Local-energy lower bounds in the ¹S sector of charges −1, −1, +4 with masses 1, 1, 12

Particles 1, 2 and 3 have charges −1, −1, +4 and masses 1, 1, 12, and move in continuous space. The first two are identical, with spin ½. With ħ = 1,
H = p₁²/2 + p₂²/2 + p₃²/24 − 4/r₁ − 4/r₂ + 1/r₁₂,
where r₁ and r₂ are measured from particle 3 and p₃ = −p₁ − p₂.
The ¹S sector has L = 0, even parity and symmetry in the positions of 1 and 2. Its continuum starts at E∞ = −96/13, the 1s energy of the pair (1, 3), whose reduced mass is about 0.9231. Bound the bottom E₁ of its spectrum from below without knowing any higher level, with gaps relative to the binding energy B = E∞ − E₁.

Bounds and the final range are rounded outwards (lower ends down, upper ends up). Gaps come from the printed numbers.

Barta's inequality. Take φ = exp(−S), which needn't be normalizable. Writing ψ = φf gives ⟨H⟩ = ∫ |φ|² Σᵢ|∇ᵢf|²/(2mᵢ) + ⟨Hφ/φ⟩, so E₁ is at least the infimum of the local energy Hφ/φ = V + Σᵢ(ΔᵢS − |∇ᵢS|²)/(2mᵢ). The poles of the potential V cancel if S's slope in each distance is exactly that pair's reduced mass times its attraction, here (12/13) × 4 and −0.5 × 1. That gives S₀ = (48/13)r₁ + (48/13)r₂ − 0.5r₁₂ and, with θᵢ the angle at particle i,
Hφ/φ = −781/52 + (24/13) cos θ₁ + (24/13) cos θ₂ − (192/169) cos θ₃.
This is least on a straight line, since a stationary triangle would need all three cosines' coefficients to share a strict sign. With particle 1, 2 or 3 in the middle it is −10921/676, −10921/676 or −6889/676, so E₁ ≥ −10921/676. Dropping the repulsion and p₃² gives −16, which is better. From above, 145 Hylleraas terms give E₁ ≤ −12.58879, which sets the scale B ≈ 5.204.

Cubic corrections. Take S = S₀ + P/(ℓ² + r₁² + r₂²) with ℓ = 0.6, where the cubic P leaves those slopes unchanged wherever two particles meet. Hφ/φ is concave in P, so the best P solves a convex problem. Its terms were dropped one at a time, always the one least missed on a sample of triangles. The table admits them in the reverse order, and gives the best bound so far:
term added | E₁ ≥ | gap/B
r₁₂² | −10921/676 | 0.69
(r₁³ + r₂³) | −14.63 | 0.39
(r₁ + r₂)(r₁r₂ − r₁₂²) | −14.1 | 0.29
[r₁r₂(r₁ + r₂ − r₁₂) + r₁₂(r₁² + r₂²)/2] | −14.04 | 0.28
r₁₂³ | −13.64 | 0.20
(r₁² + r₂²) | −13.533 | 0.18
With all the terms, ℓ = 0.1 gives −14.05, ℓ = 0.3 gives −13.73, ℓ = 1 gives −13.545 and ℓ = 3 gives −13.92.

Certificates. Clearing denominators turns Hφ/φ − E into a polynomial of degree 11, and its Bernstein coefficients are checked to be nonnegative on boxes of size and shape that cover all triangles, however large. With P's coefficients rounded, which can cost a little,
P = 0.26r₁₂² − 0.71(r₁³ + r₂³) proves E₁ ≥ −14.66;
P = 0.22r₁₂² − 0.42(r₁³ + r₂³) − 0.11(r₁ + r₂)(r₁r₂ − r₁₂²) proves E₁ ≥ −14.12;
P = 0.15(r₁² + r₂²) + 0.15r₁₂² − 0.68(r₁³ + r₂³) − 0.18r₁₂³ − 0.35(r₁ + r₂)(r₁r₂ − r₁₂²) + 0.39[r₁r₂(r₁ + r₂ − r₁₂) + r₁₂(r₁² + r₂²)/2] proves E₁ ≥ −13.549. On a few triangles, the local energy of S₀ compares as follows with that for the last P, whose three parts use the unrounded slopes:
r₁, r₂, r₁₂ | Hφ/φ for S₀ | S's three slopes | V | terms linear in S | quadratic term | Hφ/φ
0.2, 0.4, 0.2 | −16.16 | 3.68, 3.40, −0.268 | −25.000 | 26.366 | −14.762 | −13.396
0.2, 0.4, 0.6 | −10.19 | 3.72, 3.45, −0.0618 | −28.333 | 28.504 | −12.416 | −12.245
0.2, 1, 0.8 | −16.16 | 3.73, 2.95, −0.00629 | −22.75 | 23.37 | −13.17 | −12.55
0.2, 1, 1.2 | −10.19 | 3.78, 2.95, 0.0109 | −23.17 | 23.63 | −11.59 | −11.13
0.6, 0.8, 1 | −12.43 | 3.43, 3.13, 0.0499 | −10.67 | 9.72 | −11.94 | −12.89
0.8, 1, 0.2 | −16.16 | 3.49, 3.23, −0.351 | −4.00 | 4.79 | −13.39 | −12.60

What holds the cubic bound down at ℓ = 0.6. The dual optimum (uncertified) is a distribution over the triangles where Hφ/φ is least, here with r₁ ≤ r₂. Each row merges nearby triangles and shows the heaviest:
weight | r₁, r₂, r₁₂
54% | 0.427, 0.430, 0.711
19% | infinitely large, as 0.67 : 1.00 : 0.33 (flat)
16% | ≈ 0, 0.404, 0.404 (flat)
11% | 0.170, 0.304, 0.134 (flat)
< 1% | all others

Higher degrees. Take S = S₀ + P/(ℓ² + r₁² + r₂²)ⁿ, with P of degree 2n + 1 and ℓ from a coarse scan:
n | coefficients | ℓ | E₁ ≥ | gap/B | seconds
1 | 6 | 0.6 | −13.533 | 0.18 | 0.4
2 | 23 | 0.6 | −12.733 | 0.028 | 1
3 | 55 | 0.4 | −12.6192 | 0.0058 | 8
4 | 106 | 0.4 | −12.59505 | 0.0012 | 20
So −12.59505 ≤ E₁ ≤ −12.58879. The binding energy lies between 5.20417 and 5.21044.